Ising asymmetric ladder, with J₁, J₂, J₃, J₄, J₅, J₆ and h

Each cell of an infinite asymmetric ladder has spins a and b, each ±1. A prime marks a spin of the previous cell, and a double prime one of the cell before that. The energy is the sum over cells of w = J₁ab + J₂aa′ + J₃bb′ + J₄ba′ + J₅aba′b′ + J₆aa″ − h(a + b). Bound the least energy per cell, E₀, over all sequences, for (J₁, J₂, J₃, J₄, J₅, J₆, h) = (1, −1, 1, 1, 2, 2, 3), (−7, −3, 4, −1, −2, 5, 2) and (−2, 4, 1, 3, −1, 2, 8).

Write a cell (a, b) as U = ++, X = +−, Y = −+ or D = −−. A sequence is a walk v → v′ on 16 states, the last two cells, and w(x) is the cost of appending x. For any function u, u(v′) − u(v) telescopes, so E₀ ≥ min [w + u(v′) − u(v)] over all steps. Any cycle's mean cost is an upper bound, and the best u reaches the minimum mean cycle.

For (1, −1, 1, 1, 2, 2, 3), no step is cheaper than appending U to YX, so E₀ ≥ 1 − 1 − 1 + 1 − 2 − 2 − 6 = −10. Howard's policy iteration chooses one step p from each state, at first the cheapest. It keeps the best cycle, reroutes the states that miss it, and solves u(v) = w − (cycle mean) + u(v′) along p. The next round takes the steps of least w + u(v′). The table gives each round's p, after rerouting, and its u.

v | w(U) | w(X) | w(Y) | w(D) | p₁ | u₁ | p₂ | u₂ | p₃ | u₃
UU | 0 | −4 | −2 | 6 | X | 1 | X | 1 | Y | 4/5
UX | −6 | 2 | 0 | 4 | U | 0 | U | 0 | U | 0
UY | −4 | 4 | −2 | 2 | U | −2 | Y | −3 | Y | −12/5
UD | −2 | 2 | −8 | 8 | Y | −9 | Y | −9 | Y | −42/5
XU | 0 | −4 | −2 | 6 | X | 1 | X | 1 | Y | 4/5
XX | −6 | 2 | 0 | 4 | U | 0 | U | 0 | U | 0
XY | −4 | 4 | −2 | 2 | U | −2 | Y | −3 | Y | −12/5
XD | −2 | 2 | −8 | 8 | Y | −9 | Y | −9 | Y | −42/5
YU | −4 | −8 | 2 | 10 | X | −3 | X | −3 | X | −14/5
YX | −10 | −2 | 4 | 8 | U | −4 | U | −4 | U | −4
YY | −8 | 0 | 2 | 6 | U | −6 | U | −6 | U | −28/5
YD | −6 | −2 | −4 | 12 | U | −4 | Y | −5 | Y | −22/5
DU | −4 | −8 | 2 | 10 | X | −3 | X | −3 | X | −14/5
DX | −10 | −2 | 4 | 8 | U | −4 | U | −4 | U | −4
DY | −8 | 0 | 2 | 6 | U | −6 | U | −6 | U | −28/5
DD | −6 | −2 | −4 | 12 | U | −4 | Y | −5 | Y | −22/5

Gaps are relative to the full range of the energy per cell, from the minimum to the maximum mean cycle, 86/5.
Round 1: repeating (UX) gives E₀ ≤ −5. A worst step, UY → YY, gives E₀ ≥ −2 − 6 + 2 = −6, a gap of 5.8%.
Round 2: repeating (UX) gives E₀ ≤ −5. A worst step, UU → UY, gives E₀ ≥ −2 − 3 − 1 = −6, a gap of 5.8%.
Round 3: repeating (UYYUX) gives E₀ ≤ −26/5. Take u = u₃. Then no excess Δ = w + u(v′) − u(v) + 26/5 is negative:

v | u | Δ(U) | Δ(X) | Δ(Y) | Δ(D)
UU | 4/5 | 26/5 | 2/5 | 0 | 2
UX | 0 | 0 | 36/5 | 14/5 | 4/5
UY | −12/5 | 4/5 | 38/5 | 0 | 26/5
UD | −42/5 | 44/5 | 58/5 | 0 | 86/5
XU | 4/5 | 26/5 | 2/5 | 0 | 2
XX | 0 | 0 | 36/5 | 14/5 | 4/5
XY | −12/5 | 4/5 | 38/5 | 0 | 26/5
XD | −42/5 | 44/5 | 58/5 | 0 | 86/5
YU | −14/5 | 24/5 | 0 | 38/5 | 48/5
YX | −4 | 0 | 36/5 | 54/5 | 44/5
YY | −28/5 | 0 | 34/5 | 36/5 | 62/5
YD | −22/5 | 4/5 | 18/5 | 0 | 86/5
DU | −14/5 | 24/5 | 0 | 38/5 | 48/5
DX | −4 | 0 | 36/5 | 54/5 | 44/5
DY | −28/5 | 0 | 34/5 | 36/5 | 62/5
DD | −22/5 | 4/5 | 18/5 | 0 | 86/5

Δ vanishes along YY → YU → UX → XU → UY → YY, which repeats (UXUYY), so E₀ = (J₂ + J₃ − J₁ − J₄ − 3J₅ − 3J₆ − 4h)/5 = −26/5. No other cycle ties. A cheapest fault, …(UXUYY) UXUXUYY (UXUYY)…, pays 2/5 on XU → UX. Now vary J₄ alone. As E₀ is concave, certificates at the crossings and limits (not shown) prove the whole table.

a ground state | E₀ | range
(UYDX) | J₄ − 4 | J₄ ≤ −1
(UX) | −5 | −1 ≤ J₄ ≤ 0
(UXUYY) | (−25 − J₄)/5 | 0 ≤ J₄ ≤ 5/4
(UXDY) | −4 − J₄ | J₄ ≥ 5/4

For (−7, −3, 4, −1, −2, 5, 2), no step is cheaper than appending U to YX, so E₀ ≥ −7 − 3 − 4 − 1 + 2 − 5 − 4 = −22.

v | w(U) | w(X) | w(Y) | w(D) | p₁ | u₁ | p₂ | u₂
UU | −8 | 8 | 10 | −10 | D | 0 | D | 0
UX | −12 | 12 | −2 | 2 | U | 2 | U | 2
UY | 4 | 8 | 2 | −14 | D | −8 | D | −8
UD | −8 | 20 | −2 | −10 | D | −4 | D | −4
XU | −8 | 8 | 10 | −10 | D | 0 | D | 0
XX | −12 | 12 | −2 | 2 | U | 2 | U | 2
XY | 4 | 8 | 2 | −14 | D | −8 | D | −8
XD | −8 | 20 | −2 | −10 | D | −4 | D | −4
YU | −18 | −2 | 20 | 0 | U | −4 | U | −4
YX | −22 | 2 | 8 | 12 | U | −8 | U | −8
YY | −6 | −2 | 12 | −4 | U | 4 | D | 2
YD | −18 | 10 | 8 | 0 | U | −8 | U | −8
DU | −18 | −2 | 20 | 0 | U | −4 | U | −4
DX | −22 | 2 | 8 | 12 | U | −8 | U | −8
DY | −6 | −2 | 12 | −4 | U | 4 | D | 2
DD | −18 | 10 | 8 | 0 | U | −8 | U | −8

Gaps are relative to the full range, 30.
Round 1: repeating (DDUU) gives E₀ ≤ −14. A worst step, YY → YD, gives E₀ ≥ −4 − 8 − 4 = −16, a gap of 6.7%.
Round 2: repeating (DDUU) gives E₀ ≤ −14. Take u = u₂. Then no excess Δ = w + u(v′) − u(v) + 14 is negative:

v | u | Δ(U) | Δ(X) | Δ(Y) | Δ(D)
UU | 0 | 6 | 24 | 16 | 0
UX | 2 | 0 | 26 | 2 | 10
UY | −8 | 22 | 22 | 26 | 0
UD | −4 | 6 | 30 | 18 | 0
XU | 0 | 6 | 24 | 16 | 0
XX | 2 | 0 | 26 | 2 | 10
XY | −8 | 22 | 22 | 26 | 0
XD | −4 | 6 | 30 | 18 | 0
YU | −4 | 0 | 18 | 30 | 14
YX | −8 | 0 | 26 | 22 | 30
YY | 2 | 2 | 2 | 26 | 0
YD | −8 | 0 | 24 | 32 | 14
DU | −4 | 0 | 18 | 30 | 14
DX | −8 | 0 | 26 | 22 | 30
DY | 2 | 2 | 2 | 26 | 0
DD | −8 | 0 | 24 | 32 | 14

Δ vanishes along DD → DU → UU → UD → DD, which repeats (UUDD), so E₀ = J₁ + J₅ − J₆ = −14. No other cycle ties. A cheapest fault, …(UUDD) UUUDD (UUDD)…, pays 6 on UU → UU. Now vary J₄ alone.

a ground state | E₀ | range
(U) | J₄ − 7 | J₄ ≤ −7
(UUDD) | −14 | −7 ≤ J₄ ≤ 5
(UUD) | (−37 − J₄)/3 | 5 ≤ J₄ ≤ 11
(UD) | −5 − J₄ | J₄ ≥ 11

For (−2, 4, 1, 3, −1, 2, 8), no step is cheaper than appending U to YD, so E₀ ≥ −2 − 4 − 1 − 3 − 1 − 2 − 16 = −29.

v | w(U) | w(X) | w(Y) | w(D) | p₁ | u₁ | p₂ | u₂ | p₃ | u₃
UU | −9 | 5 | 1 | 3 | U | 0 | D | 0 | D | 0
UX | −9 | 5 | −3 | 7 | U | 0 | Y | −2 | Y | −2
UY | −21 | 1 | 1 | 19 | U | −16 | U | −32/3 | U | −32/3
UD | −25 | 5 | 1 | 19 | U | −20 | U | −44/3 | U | −44/3
XU | −9 | 5 | 1 | 3 | U | 0 | D | 0 | D | 0
XX | −9 | 5 | −3 | 7 | U | 0 | Y | −2 | Y | −2
XY | −21 | 1 | 1 | 19 | U | −16 | U | −32/3 | U | −32/3
XD | −25 | 5 | 1 | 19 | U | −20 | U | −44/3 | U | −44/3
YU | −13 | 1 | 5 | 7 | U | −4 | U | −4/3 | U | −4/3
YX | −13 | 1 | 1 | 11 | U | −4 | Y | 2 | U | −4/3
YY | −25 | −3 | 5 | 23 | U | −20 | U | −44/3 | U | −44/3
YD | −29 | 1 | 5 | 23 | U | −24 | U | −56/3 | U | −56/3
DU | −13 | 1 | 5 | 7 | U | −4 | U | −4/3 | U | −4/3
DX | −13 | 1 | 1 | 11 | U | −4 | Y | 2 | U | −4/3
DY | −25 | −3 | 5 | 23 | U | −20 | U | −44/3 | U | −44/3
DD | −29 | 1 | 5 | 23 | U | −24 | U | −56/3 | U | −56/3

Gaps are relative to the full range, 104/3.
Round 1: repeating (U) gives E₀ ≤ −9. A worst step, UX → XY, gives E₀ ≥ −3 − 16 = −19, a gap of 29%.
Round 2: repeating (DUU) gives E₀ ≤ −35/3. A worst step, YX → XU, gives E₀ ≥ −13 − 2 = −15, a gap of 9.6%.
Round 3: repeating (DUU) gives E₀ ≤ −35/3. Take u = u₃. Then no excess Δ = w + u(v′) − u(v) + 35/3 is negative:

v | u | Δ(U) | Δ(X) | Δ(Y) | Δ(D)
UU | 0 | 8/3 | 44/3 | 2 | 0
UX | −2 | 14/3 | 50/3 | 0 | 6
UY | −32/3 | 0 | 22 | 26/3 | 68/3
UD | −44/3 | 0 | 30 | 38/3 | 80/3
XU | 0 | 8/3 | 44/3 | 2 | 0
XX | −2 | 14/3 | 50/3 | 0 | 6
XY | −32/3 | 0 | 22 | 26/3 | 68/3
XD | −44/3 | 0 | 30 | 38/3 | 80/3
YU | −4/3 | 0 | 12 | 22/3 | 16/3
YX | −4/3 | 0 | 12 | 10/3 | 28/3
YY | −44/3 | 0 | 22 | 50/3 | 92/3
YD | −56/3 | 0 | 30 | 62/3 | 104/3
DU | −4/3 | 0 | 12 | 22/3 | 16/3
DX | −4/3 | 0 | 12 | 10/3 | 28/3
DY | −44/3 | 0 | 22 | 50/3 | 92/3
DD | −56/3 | 0 | 30 | 62/3 | 104/3

Δ vanishes along UD → DU → UU → UD, which repeats (UUD), so E₀ = (3J₁ − J₂ − J₃ − J₄ + 3J₅ − J₆ − 2h)/3 = −35/3. No other cycle ties. A cheapest fault, …(UUD) UUYUUD (UUD)…, pays 2 on UU → UY. Now vary h ≥ 0 alone.

a ground state | E₀ | range
(UD) | −9 | 0 ≤ h ≤ 4
(UUD) | (−19 − 2h)/3 | 4 ≤ h ≤ 9
(UUY) | (−1 − 4h)/3 | 9 ≤ h ≤ 11
(U) | 7 − 2h | h ≥ 11